A particle in a polyomino of 16 squares

A · · · · ·
B C D E · ·
· F G H · ·
I J K L M ·
N · · · O P

A to P are unit squares. Bound the lowest eigenvalue λ of the continuum −∇² in the lettered region, with ψ = 0 on its walls. Is the five-point finite-difference eigenvalue a bound here?

Bounds are rounded outwards (lower ones down, upper ones up). Gaps and percentages come from the printed bounds.

Enlarging the region lowers λ, so the enclosing 6×5 box gives λ ≥ π²(1/36 + 1/25) ≥ 0.6689. Rounding it into a disc of the same area 16 also lowers it (Faber–Krahn), so λ ≥ 2.4048²π/16 ≥ 1.135. Along a wall-to-wall chord of length ℓ, the kinetic energy is at least π²/ℓ² per unit probability. Summed over the axis-parallel chords through a point, 1/ℓ² is 1/25 + 1/9 = 34/225 in J, K and L; 1/16 + 1/9 = 25/144 in C, D and E; 1/9 + 1/9 = 2/9 in F, G and H; 1/25 + 1/4 = 29/100 in I and M; 1/16 + 1/4 = 5/16 in B; 1/4 + 1/4 = 1/2 in O; and no less in A, N and P. So λ ≥ 34π²/225 ≥ 1.491.

The inscribed 3×3 rectangle CDEFGHJKL gives λ ≤ 2π²/9 ≤ 2.194. A better trial state mixes the normalized ground states of three rectangles, each extended by zero: u₁ on CDEFGHJKL (3×3, level 2.194), u₂ on IJKLM (5×1, level 10.27) and u₃ on BCDE (4×1, level 10.49). Where they overlap, (∫uᵢuⱼ, ∫∇uᵢ·∇uⱼ) is (0.324, 0.484) for u₁u₂; (0.319, 0.547) for u₁u₃. These are rounded to the safe side, and ψ = 100u₁ + 3u₂ + 2u₃ has ∫ψ² ≥ 10335 and ∫|∇ψ|² ≤ 22583.59, so λ ≤ 2.186.

Hersch's method gives each shared edge its own number p, and adds p∫ψ² over that edge to the energy on one side and −p∫ψ² on the other, which changes nothing in total. Each square then separates into intervals with these Robin coefficients at their ends (∞ at walls), and λ is at least the lowest square's level. The table gives each interval's two coefficients and its ground state, with rounded constants and coordinates measured within the square, and adds up the exact levels, each rounded down.

square | x ends: ground state | y ends: ground state | level ≥
A | (∞, ∞): sin(πx) | (−2.81, ∞): sinh(2.79(1−y)) | 9.869 − 7.778 = 2.091
B | (∞, −2.03): sinh(1.95x) | (∞, 2.81): sin(2.43y) | −3.800 + 5.899 = 2.099
C | (2.03, −0.52): sin(0.548x + 0.26) | (−0.33, ∞): sin(1.33(1−y)) | 0.300 + 1.761 = 2.061
D | (0.52, 0.64): cos(1.03x − 0.47) | (−0.64, ∞): sin(1.00(1−y)) | 1.053 + 1.005 = 2.058
E | (−0.64, ∞): sin(1.00(1−x)) | (−0.62, ∞): sin(1.03(1−y)) | 1.005 + 1.057 = 2.062
F | (∞, −0.47): sin(1.20x) | (0.33, 0.33): cos(0.791y − 0.40) | 1.431 + 0.625 = 2.056
G | (0.47, 0.55): cos(0.968x − 0.45) | (0.6, 0.64): cos(1.06y − 0.52) | 0.937 + 1.121 = 2.058
H | (−0.55, ∞): sin(1.11(1−x)) | (0.3, 0.62): cos(0.914y − 0.32) | 1.234 + 0.834 = 2.068
I | (∞, −2.03): sinh(1.95x) | (2.81, ∞): sin(2.43(1−y)) | −3.800 + 5.899 = 2.099
J | (2.03, −0.52): sin(0.548x + 0.26) | (∞, −0.33): sin(1.33y) | 0.300 + 1.761 = 2.061
K | (0.52, 0.53): cos(0.982x − 0.49) | (∞, −0.6): sin(1.05y) | 0.964 + 1.108 = 2.072
L | (−0.53, 1.89): sin(0.495(1−x) + 0.26) | (∞, −0.3): sin(1.35y) | 0.245 + 1.829 = 2.074
M | (−1.89, ∞): sinh(1.79(1−x)) | (2.03, ∞): sin(2.29(1−y)) | −3.193 + 5.267 = 2.074
N | (∞, ∞): sin(πx) | (∞, −2.81): sinh(2.79y) | 9.869 − 7.778 = 2.091
O | (∞, 2.81): sin(2.43x) | (∞, −2.03): sinh(1.95y) | 5.899 − 3.800 = 2.099
P | (−2.81, ∞): sinh(2.79(1−x)) | (∞, ∞): sin(πy) | −7.778 + 9.869 = 2.091

Hence λ ≥ 2.056, set by F. Subdividing tightens this. Each row below uses the optimal p on its grid for the lower bound, and Rayleigh–Ritz with piecewise biquadratic functions for the upper one. Graded parts grow as 1:3:5:… from both ends.

parts per side | numbers p | functions | lower | upper | gap/upper | time
1 | 19 | 39 | 2.062 | 2.143 | 3.8% | 7 ms
2 equal | 102 | 205 | 2.096 | 2.131 | 1.6% | 20 ms
4 equal | 460 | 921 | 2.112 | 2.128 | 0.75% | 50 ms
8 equal | 1944 | 3889 | 2.1200 | 2.1269 | 0.32% | 0.2 s
8 graded | 1944 | 3889 | 2.1229 | 2.1263 | 0.16% | 0.2 s
16 graded | 7984 | 15969 | 2.12518 | 2.12612 | 0.044% | 0.9 s

The certificate's 2.056 closes 89% of the gap between the chords' 1.491 and the upper bound 2.12612.

On a box, the five-point Laplacian always underestimates λ. On this region it gives, in floating point:

spacing | inner points | eigenvalue | verdict
1/2 | 39 | 2.11406 | too low
1/3 | 106 | 2.12830 | too high
1/4 | 205 | 2.13103 | too high
1/6 | 499 | 2.13112 | too high
1/8 | 921 | 2.13031 | too high
1/12 | 2149 | 2.12905 | too high
1/16 | 3889 | 2.12830 | too high
1/24 | 8905 | 2.12750 | too high

It errs on both sides, so it is no bound of either kind.